Saturation field of competing exchange on the frustrated bilayer Lieb lattice, J = (0.8, −1, 1, 0.8)

Spins 1/2 sit on the infinite frustrated bilayer Lieb lattice. Its 2D cell has six sites (A1, A2, B1 to B4), and B1(0,−1) is B1 shifted by (0,−1) cells. Each cell's 19 bonds form four symmetry classes:
class 1, J₁ = 0.8: A1–B1, A1–B1(0,−1), A1–B4, A1–B4(−1,0), A2–B2, A2–B2(0,−1), A2–B3, A2–B3(−1,0) (in a layer, making separate nets)
class 2, J₂ = −1: A1–A2 (rungs, making dimers)
class 3, J₃ = 1: B1–B2, B3–B4 (rungs, making dimers)
class 4, J₄ = 0.8: A1–B2, A1–B2(0,−1), A1–B3, A1–B3(−1,0), A2–B1, A2–B1(0,−1), A2–B4, A2–B4(−1,0) (diagonals between the layers, making separate nets)
H = Σ J Sᵢ·Sⱼ − h Σ Sᶻᵢ counts each bond once, with ħ = 1. Bound h*, the least h at which the fully polarized state is a ground state.

Bounds are rounded outwards (lower ones down, upper ones up), and a tiny safety margin can shift even round values. Gaps come from the printed bounds.

Let p₁, p₂, p₃, p₄ average the singlet projector Π = 1/4 − S·S by class, and n average ν = 1/2 − Sᶻ. A cell's energy exceeds the polarized state's by −6.4 p₁ + p₂ − 2p₃ − 6.4 p₄ + 6hn. Since 0 ≤ Πᵢⱼ ≤ νᵢ + νⱼ, and the antiferromagnetic couplings sum to 6.4 at A1 and 4.2 at B1, h* ≤ 6.4.

Give a magnon, or one flipped spin, the amplitudes u = 2, 2, −1, −1, −1, −1 on A1, A2, B1, B2, B3, B4 in every cell. A bond's Π is then (Δu)²/2, and by class Σ(Δu)² is 8 × 3² = 72, 0, 0 and 8 × 3² = 72. So h* ≥ (0.8 × 72 + 0.8 × 72)/(2 × 12) = 24/5 = 4.8.

A search for compact bound states of two, three or four magnons found none that beats one magnon.

Spread the coefficients of −6.4 p₁ + p₂ − 2p₃ − 6.4 p₄ + 6hn over a cluster to make an operator W, perhaps with added terms whose weights cancel over equivalent places. If W ≥ 0, then summing its symmetry copies shows that no state lies below the polarized one, so h* ≤ h. Here is one of 10 clusters tried with tuned weights, the best trade-off of bound and simplicity in its size range:
I, a tetrahedron: A1, A2, B1, B2
The table has the best h at which a search by Newton's method certified each, to 0.001, with the number of free weights in brackets.
cluster | sites | equal weights | tuned weights | added pair terms | added three-site terms | gap relative to 4.800 | seconds
I | 4 | 4.801 | none free | none free | none free | 0.021% | <0.1

At h = 4.81, number the sites of I from 1 to 4 and share out these weights evenly:
Π, class 1, total −6.4: −6.4 over 1–3, 2–4
Π, class 2, total 1: 1 over 1–2
Π, class 3, total −2: −2 over 3–4
Π, class 4, total −6.4: −6.4 over 1–4, 2–3
ν, A sites, total 9.62: 9.62 over 1, 2
ν, B sites, total 19.24: 19.24 over 3, 4
With 1 to 4 flipped spins, W's lowest levels are 0.012, 2.0, 14, 29. Interval Cholesky factorization proves W ≥ 0.011 outside the polarized state, where it vanishes, so h* ≤ 4.81. The table's 4.801 comes from a separate certificate at that h, with equal weights.

The best upper bound is the table's entry for I with equal weights, whose certificate isn't printed. So 4.800 ≤ h* ≤ 4.801. The two sides are only 0.001 apart.